SU(2) fermions at fillings 1/2, 9/10 and 4/3 of the n = 2 Landau level, with dipolar repulsion

Fermions with two degenerate flavours on the infinite plane are confined to the n = 2 Landau level, with ν particles per flux quantum. Lengths are in magnetic lengths. Parallel dipoles stand side by side in a frozen Gaussian transverse state with oscillator length 0.5. The net contact term is tuned to zero, and the rest falls as 1/r³. The pair potential is v(r) = (4/√π) ∫₀^∞ s² exp(−s²r²) ds/(1 + 0.5s²)^(3/2). The level's form factor is F = 1 − x + (1/8)x², with x = k². We bound ε, the least interaction energy per particle less the uniform mean field, over all flavour states, in this projected model.

Bounds are rounded outwards: lower ones and their terms down, and upper ones (the trial states' energies) up. Gaps and percentages come from the printed numbers.

The guiding centres Rⱼ have a structure factor s = ⟨|Σⱼ exp(ik·Rⱼ)|²⟩/N ≥ 0, averaged over angles and without the mean density's peak. Write x = k² and [f] = ∫s f exp(−x/2) dx. A particle has on average aₘ = 2ν − 2(−1)ᵐ + [Lₘ] ≥ 0 partners of relative angular momentum m, with Laguerre's Lₘ(x). Swapping a pair's flavours gives −(−1)ᵐ, so the SU(2) generators' structure factor, also nonnegative, has moments [Lₘ]′ = 3 − (3/2)aₘ for even m and −3 + (1/2)aₘ for odd m. Pairs of holes can't be negative in number either, so aₘ ≥ 12 − 12/ν for odd m and 4 − 4/ν for even m. With U = (1 − x + (1/8)x²)² v̂/(4π), ε = ε₀ + [U]/2, where ε₀ = −½∫U exp(−x/2) dx = −0.24869, rounded down. Since s ≥ 0, any W ≤ U has [W] ≤ [U], and any Y ≥ 0 has [Y] ≥ 0. A certificate is a W whose moment the constraints bound from below. Interval arithmetic proves each inequality for all x > 0.

ν = 1/2.
W = 0.0555L₀ + 0.0352L₂ + 0.0539L₄ + 0.0075L₅ = 0.1521 − 0.3235x + 0.4336x²/2 − 0.2906x³/6 + 0.0914x⁴/24 − 0.0075x⁵/120 ≤ U

x | 0.5 | 1.2 | 2.4 | 4 | 7.8 | 9.6 | 17.6
U | 0.1483 | 0.0002 | 0.1569 | 0.2747 | 0.1270 | 1.482 | 57.50
W | 0.0387 | 0.0001 | 0.0763 | 0.1381 | 0.1269 | 1.426 | 57.43

So [W] = 0.2742 − 0.3042ν + 0.0555a₀ + 0.0352a₂ + 0.0539a₄ + 0.0075a₅, and ε ≥ −0.24869 + 0.06105 = −0.18764.

ν = 9/10.
W = 0.03745L₀ + 0.025L₂ + 0.0379L₄ + 0.0005L₇ = 0.10085 − 0.2051x + 0.2629x²/2 − 0.1691x³/6 + 0.0554x⁴/24 − 0.0105x⁵/120 + 0.0035x⁶/720 − 0.0005x⁷/5040 ≤ U
Y = 0.0001L₀ ≥ 0

x | 0.5 | 1.2 | 1.3 | 2 | 5.3 | 6.8 | 10 | 15
U | 0.1483 | 0.0002 | 0.0033 | 0.0906 | 0.1496 | 0.0001 | 2.078 | 26.15
W | 0.0278 | −0.0001 | 0.0007 | 0.0254 | 0.0620 | −0.0001 | 1.214 | 20.32
Y | 0.0001 | 0.0001 | 0.0001 | 0.0001 | 0.0001 | 0.0001 | 0.0001 | 0.0001

So [W] − [Y]′ = 0.1994 − 0.2017ν + 0.0376a₀ + 0.025a₂ + 0.0379a₄ + 0.0005a₇, and ε ≥ −0.24869 + 0.00893 = −0.23976.

ν = 4/3.
W = 0.0536L₀ + 0.0344L₂ + 0.052L₄ + 0.0063L₅ = 0.1463 − 0.3083x + 0.4094x²/2 − 0.271x³/6 + 0.0835x⁴/24 − 0.0063x⁵/120 ≤ U

x | 0.5 | 1.2 | 2.5 | 4 | 7.5 | 9.5 | 15 | 20.4
U | 0.1483 | 0.0002 | 0.1726 | 0.2747 | 0.0565 | 1.353 | 26.15 | 113
W | 0.0379 | 0.0001 | 0.0800 | 0.1345 | 0.0562 | 1.243 | 25.41 | 113

So [W] ≥ 0.03616 + 0.0536(a₀ − 1) + 0.0344(a₂ − 1) + 0.052(a₄ − 1) + 0.0063(a₅ − 3), and ε ≥ −0.24869 + 0.01808 = −0.23061.

Upper bounds come from Hartree–Fock states with full flavours and one partly filled. Uniform occupation f of a flavour gives its particles fε₀. Each crystal starts as named and is iterated towards self-consistency, which changes its pattern where marked.

State | ν = 1/2 | ν = 9/10 | ν = 4/3
uniform occupation | −0.1243 | −0.2238 | −0.2072
stripes | −0.1592 (period 6.2) | −0.2274 (period 6.3) | −0.2177 (period 6.1)
triangular Wigner crystal | −0.1378 | −0.2285 (of holes) | −0.2122
triangular crystal of 2-particle bubbles | −0.1478 | −0.2280 (of holes, relaxed to a honeycomb) | −0.2189
triangular crystal of 3-particle bubbles | −0.1562 | – | −0.2180
triangular crystal of 4-particle bubbles | −0.1550 | – | −0.2138

Optimized lower bounds follow, first from the pair constraints up to a given m, and last with one group of them left out.

Constraints | ν = 1/2 | ν = 9/10 | ν = 4/3 | Time
s ≥ 0 alone | −0.2487 | −0.2487 | −0.2487 | –
m ≤ 1 | −0.2487 | −0.2487 | −0.2487 | 0.1 s
m ≤ 3 | −0.2487 | −0.2487 | −0.2487 | 0.1 s
m ≤ 5 | −0.1876 | −0.2429 | −0.2306 | 0.1 s
m ≤ 7 | −0.1876 | −0.2396 | −0.2306 | 0.1 s
m ≤ 11 | −0.1873 | −0.2395 | −0.2306 | 0.2 s
m ≤ 15 | −0.1873 | −0.2395 | −0.2306 | 0.4 s
m ≤ 19 | −0.1873 | −0.2395 | −0.2306 | 0.5 s
m ≤ 19 without aₘ ≥ 0 | −0.2487 | −0.2487 | −0.2306 | –
m ≤ 19 without the flavour channel | −0.1873 | −0.2395 | −0.2306 | –
m ≤ 19 without hole pairs | – | – | −0.2487 | –

With gaps relative to the best trial energy:
At ν = 1/2, −0.1873 ≤ ε ≤ −0.1592 (18%); at maximal polarization, the pair constraints of the one partly filled flavour give ε ≥ −0.1863.
At ν = 9/10, −0.2395 ≤ ε ≤ −0.2285 (4.8%); at maximal polarization, the pair constraints of the one partly filled flavour give ε ≥ −0.2287.
At ν = 4/3, −0.2306 ≤ ε ≤ −0.2189 (5.3%); at maximal polarization, the pair constraints of the one partly filled flavour give ε ≥ −0.2248.

The first amplitudes at the relaxations' optima are uncertified, and 0 means under 0.0005.

m | 0 | 1 | 2 | 3 | 4 | 5 | 6 | 7
pseudopotential Vₘ | 0.202 | 0.0748 | 0.114 | 0.0749 | 0.115 | 0.0502 | 0.0276 | 0.0176
ν = 1/2: aₘ with pair constraints | 0 | 2.18 | 0 | 0.48 | 0 | 0 | 2.11 | 3.18
in the best trial state | 0 | 1.96 | 0 | 1.29 | 0 | 1.61 | 0 | 1.96
ν = 9/10: aₘ with pair constraints | 0 | 3.61 | 0 | 3.48 | 0 | 2.18 | 3.02 | 0
in the best trial state | 0 | 3.56 | 0 | 3.56 | 0 | 3.56 | 0 | 3.56
ν = 4/3: aₘ with pair constraints | 1.00 | 4.38 | 1.00 | 3.94 | 1.00 | 3.00 | 3.11 | 3.56